Ground-state bootstrap of an anharmonic well in a magnetic field

A spinless particle of unit mass and charge moves in ℝ², with ħ = 1, in a uniform field B = 4 across the plane. H = ½(p − A)² + V, with A = ½B(−y, x) and
  V = x² + 0.5x⁴ − 2y² + y⁴ − 0.5x²y².
Bound the ground energy E₀ on both sides.

Bounds, including those on V and trial energies, are rounded outwards (lower ones down, upper ones up). Widths, growth factors and percentages come from the printed numbers, and keep two significant digits.

Expanded,
  H = 0.5p_x² + 0.5p_y² − 2xp_y + 2yp_x + 0.5x⁴ − 0.5x²y² + y⁴ + 3x².
Means are averaged over the symmetries (x, y) → (−x, −y); y → −y with complex conjugation. The equations of motion are
  i[H, x] = p_x + 2y
  i[H, y] = p_y − 2x
  i[H, p_x] = 2p_y − 2x³ + xy² − 6x
  i[H, p_y] = −2p_x + x²y − 4y³
and stationarity gives
  O = xy: ⟨xp_y⟩ + ⟨yp_x⟩ − 2⟨x²⟩ + 2⟨y²⟩ = 0
  O = xp_x: ⟨p_x²⟩ + 2⟨xp_y⟩ + 2⟨yp_x⟩ − 2⟨x⁴⟩ + ⟨x²y²⟩ − 6⟨x²⟩ = 0
  O = yp_y: ⟨p_y²⟩ − 2⟨xp_y⟩ − 2⟨yp_x⟩ + ⟨x²y²⟩ − 4⟨y⁴⟩ = 0
No operator lowers the ground energy, so ⟨O†[H, O]⟩ ≥ 0:
  O = x − iy: −⟨xp_y⟩ + ⟨yp_x⟩ + 2⟨x²⟩ + 2⟨y²⟩ + 1 ≥ 0
  O = p_x + ip_y: −2⟨p_x²⟩ − 2⟨p_y²⟩ + 2⟨x³p_y⟩ + ⟨x²yp_x⟩ − ⟨xy²p_y⟩ − 4⟨y³p_x⟩ + 6⟨xp_y⟩ + 2.5⟨x²⟩ + 5.5⟨y²⟩ + 3 ≥ 0
  O = p_x − ip_y: 2⟨p_x²⟩ + 2⟨p_y²⟩ − 2⟨x³p_y⟩ − ⟨x²yp_x⟩ + ⟨xy²p_y⟩ + 4⟨y³p_x⟩ − 6⟨xp_y⟩ + 2.5⟨x²⟩ + 5.5⟨y²⟩ + 3 ≥ 0
  O = p_x − ix: −⟨p_x²⟩ + 2⟨xp_y⟩ − 2⟨yp_x⟩ − 2⟨x⁴⟩ + ⟨x²y²⟩ − 3⟨x²⟩ − 0.5⟨y²⟩ + 3.5 ≥ 0
  O = p_y − iy: −⟨p_y²⟩ + 2⟨xp_y⟩ − 2⟨yp_x⟩ + ⟨x²y²⟩ − 4⟨y⁴⟩ − 0.5⟨x²⟩ + 6⟨y²⟩ + 0.5 ≥ 0
Products of x and p are Weyl-ordered.

The lowest Landau level and V ≥ −1.001, which a sum of squares proves, give E₀ ≥ 0.999. With mixed moments, H equals 1.03 + Σ v†Gv, where the positive pivots of G's Gaussian elimination show that it is a sum of squares:
  v = (y², x², 1), G = [1, −0.25, −1.01; −0.25, 0.5, 0.19; −1.01, 0.19, 1.064], pivots ≈ 1.0, 0.44, 0.035
    v†Gv = 0.5x⁴ − 0.5x²y² + y⁴ + 0.38x² − 2.02y² + 1.064
  v = (p_y, ip_x, iy, x), G = [0.5, −0.476, −0.974, −1; −0.476, 0.5, 1, 1.12; −0.974, 1, 2.02, 2.21; −1, 1.12, 2.21, 2.62], pivots ≈ 0.50, 0.047, 0.0097, 0.017
    v†Gv = 0.5p_x² + 0.5p_y² − 2xp_y + 2yp_x + 2.62x² + 2.02y² − 2.094
So E₀ ≥ 1.03.

By themselves, squares O†O with O above weight 2 add nothing, since their leading terms can't cancel. They count in the rows that impose both ⟨O†O⟩ ≥ 0 and ⟨O†[H, O]⟩ ≥ 0. The weights are 1 for x and y and 2 for each momentum. The table has the least and greatest ⟨H⟩ that the constraints allow, for all O up to a weight, from exactly checked semidefinite duals. The width between them is relative to E₀ − min V ≈ 2.71.

constraints | free moments | lower | upper | width | seconds
squares only | 9 | 1.07 | none | — | 0.01
both, weight 2 | 7 | 1.07 | 1.95 | 0.32 | 0.03
both, weight 3 | 15 | 1.650 | 1.88 | 0.085 | 0.06
both, weight 4 | 24 | 1.7107 | 1.757 | 0.017 | 0.1
both, weight 5 | 39 | 1.713829 | 1.726 | 0.0045 | 0.4
both, weight 6 | 55 | 1.71388615 | 1.7138912 | 1.9×10⁻⁶ | 2
both, weight 7 | 79 | 1.71388647 | 1.71388649 | 7.4×10⁻⁹ | 10

A trial state with 46 oscillator states a mode gives E₀ ≤ 1.71388649. With constraints left out at weight 5, each bound's distance from the opposite end of the best interval, [1.71388647, 1.71388649], grows by the factor in brackets:

restriction | lower | upper
momenta appear in no product | 1.53 (×3200) | 1.90 (×15)
no product of two momenta | 1.7091 (×83) | 1.748 (×2.8)
no O above weight 2 mixes variables | 1.693 (×360) | 1.809 (×7.9)
⟨O†[H, O]⟩ ≥ 0 only to weight 4, stationarity kept | 1.7107 (×55) | 1.757 (×3.6)
⟨O†O⟩ only to weight 4 | 1.71335 (×9.3) | 1.734 (×1.7)

With ⟨H⟩ at most the trial state's energy, the constraints bound other means, beside uncertified values.

mean of | certified at weight 5 | an optimum with squares only
L = xp_y − yp_x | [0.8163, 0.8202] | 1.39
x² + y² | [0.8216, 0.8233] | 1.17
x² − y² | [−0.47932, −0.47836] | −0.90
(x² + y²)² | [1.1626, 1.1658] | 1.38

The trial states (x + iy)ᵐ exp(−(x² + y²)/4v) have energies
  m = 0: 0.25/v + 3v + 4v² ≤ 1.989 at v = 0.23
  m = 1: 0.5/v − 2 + 6v + 12v² ≤ 2.171 at v = 0.21
At B = 0, weight 5 and a trial state put the ground energy in [0.622470, 0.622480], so the diamagnetic shift is in [1.0914064, 1.0914165]. Keeping the zero-field state adds B²⟨x² + y²⟩/8 ≈ 1.832, which is 68% above the shift's upper bound. In other fields, at weight 5:

B | E₀ | ⟨xp_y − yp_x⟩
2 | [0.96203, 0.96226] | [0.2172, 0.2180]
6 | [2.5607, 2.5663] | [1.96, 2.10]
8 | [3.4450, 3.4462] | [3.107, 3.143]